Ground-state bootstrap of coupled anharmonic modes

On the whole of ℝ², with ħ = 1, H = ½(p_x² + p_y²) + V and
  V = 2x² − y² + 0.5y⁴ + x + 0.5xy.
Bound the ground energy E₀ on both sides.

Bounds, including derived ones, are rounded outwards (lower ones down, upper ones up). Widths and growth factors come from the printed numbers, and keep two significant digits.

The partial derivatives of V are
  V_x = 4x + 0.5y + 1
  V_y = 2y³ + 0.5x − 2y
Stationarity, ⟨[H, O]⟩ = 0, gives
  O = xp_x: ⟨p_x²⟩ = 4⟨x²⟩ + 0.5⟨xy⟩ + ⟨x⟩
  O = yp_y: ⟨p_y²⟩ = 2⟨y⁴⟩ + 0.5⟨xy⟩ − 2⟨y²⟩
  O = p_x: 4⟨x⟩ + 0.5⟨y⟩ + 1 = 0
  O = p_y: 2⟨y³⟩ + 0.5⟨x⟩ − 2⟨y⟩ = 0
So E₀ = ⟨ε⟩, with ε = 1.5y⁴ + 4x² + xy − 2y² + 1.5x.

Every state has ⟨O†O⟩ ≥ 0, and the ground state also has ⟨O†[H, O]⟩ ≥ 0, as O cannot lower its energy. For O = ∂_x + W, with a polynomial W, these are ⟨P⟩ ≥ 0 and ⟨N⟩ ≥ 0, where
  P = xV_x + W² − W_x, N = ½V_xx − 2WV_x + 0.5|∇W|², and likewise in the other variables.

From below:
  O = ∂_x + 0.5 + 1.9x + 0.2y: P₁ = 7.61x² + 1.26xy + 0.04y² + 2.9x + 0.2y − 1.65
  O = ∂_y − 0.1 + 0.2x + 0.4y + 0.1y²: P₂ = 2.01y⁴ + 0.04xy² + 0.08y³ + 0.04x² + 0.66xy − 1.86y² − 0.04x − 0.28y − 0.39
  ε − 0.5P₁ − 0.5P₂ = 0.495y⁴ − 0.02xy² − 0.04y³ + 0.175x² + 0.04xy − 1.09y² + 0.07x + 0.04y + 1.02
This equals 0.39 + vᵀGv, where the positive pivots of G's Gaussian elimination show that it is a sum of squares:
  v = (y², x, y, 1), G = [0.495, −0.01, −0.02, −0.55; −0.01, 0.175, 0.02, 0.035; −0.02, 0.02, 0.01, 0.02; −0.55, 0.035, 0.02, 0.63], pivots ≈ 0.50, 0.17, 0.0070, 0.012
Hence E₀ ≥ 0.39.

From above:
  O = ∂_x + 2x: N₃ = −16x² − 2xy − 4x + 4
  O = ∂_y + 2.2y: N₄ = −8.8y⁴ − 2.2xy + 11.8y² + 1.42
  −ε − 0.256N₃ − 0.174N₄ + 0.106V_x − 0.011V_y = 0.0312y⁴ − 0.022y³ + 0.096x² − 0.1052xy − 0.0532y² − 0.0575x + 0.075y − 1.16508
This equals −1.26 + vᵀGv:
  v = (y², x, y, 1), G = [0.0312, 0, −0.011, −0.046; 0, 0.096, −0.0526, −0.02875; −0.011, −0.0526, 0.0388, 0.0375; −0.046, −0.02875, 0.0375, 0.09492], pivots ≈ 0.031, 0.096, 0.0061, 0.013
Hence E₀ ≤ 1.26.

Give weight 1 to y and weight 2 to x and each momentum. Both conditions, for all O up to a total weight, and stationarity, for products of two such O, form a semidefinite program in the moments. Its least and greatest ⟨H⟩ bound E₀, and its duals are checked exactly. The width between the bounds is relative to the zero-point energy, E₀ − min V ≈ 1.70.

constraints | free moments | lower | upper | width | seconds
⟨V⟩ with position moments only | 8 | −0.7856 | none | — | 0.01
weight 2, without ⟨O†[H, O]⟩ ≥ 0 | 6 | 0.46 | none | — | 0.01
weight 2 (6 operators) | 7 | 0.46 | 1.16 | 0.41 | 0.03
weight 3 (10 operators) | 15 | 0.900 | 1.05 | 0.088 | 0.05
weight 4 (20 operators) | 24 | 0.9178951 | 0.917920 | 1.5×10⁻⁵ | 0.1
weight 5 (30 operators) | 42 | 0.91790135 | 0.91790149 | 8.2×10⁻⁸ | 0.4

Trial states give E₀ ≤ 0.931 (Hartree product) and E₀ ≤ 0.91790138 (44 oscillator states a variable). The bootstrap's upper bound passes the first at weight 4.

With constraints left out at weight 4, each bound's distance from the opposite end of the best interval, [0.91790135, 0.91790138], grows by the factor in brackets:

restriction | lower | upper
no product of two momenta | 0.91769 (×34) | 0.934 (×860)
⟨O†O⟩ only without momenta | 0.28 (×1.0×10⁵) | 1.08 (×8700)
⟨O†[H, O]⟩ ≥ 0 only to weight 3, stationarity kept | 0.903 (×2400) | 1.05 (×7100)
⟨O†O⟩ only to weight 3 | 0.91735 (×88) | 0.972 (×2900)
no O of weight 4 acts on y | 0.900 (×2900) | 1.05 (×7100)

The same constraints bound other means. The further columns are uncertified.

mean of | certified at weight 4 | a loose optimum at weight 2, without ⟨O†[H, O]⟩ ≥ 0 | Hartree product state
x | [−0.27448, −0.27444] | −0.25 | −0.28
y | [0.19558, 0.19582] | 0.027 | 0.20
x² | [0.33100, 0.33102] | 0.33 | 0.33
y² | [0.63394, 0.63408] | 1.13 | 0.62
xy | [−0.10675, −0.10668] | −0.12 | −0.056
x⁴ | [0.31719, 0.31722] | not fixed | 0.31
p_x² | [0.99623, 0.99624] | 0.99 | 1.00

The covariance of x and y is in [−0.05308, −0.05293], so they are anticorrelated. The variance of y is at least 0.595, so the dipole sum rule makes its polarizability at least 4 × 0.595² ≥ 1.416. The harmonic approximation min V + ½Σω, with min V ≈ −0.786 and ω ≈ 1.92, 2.20, gives 1.274, which is provably too high.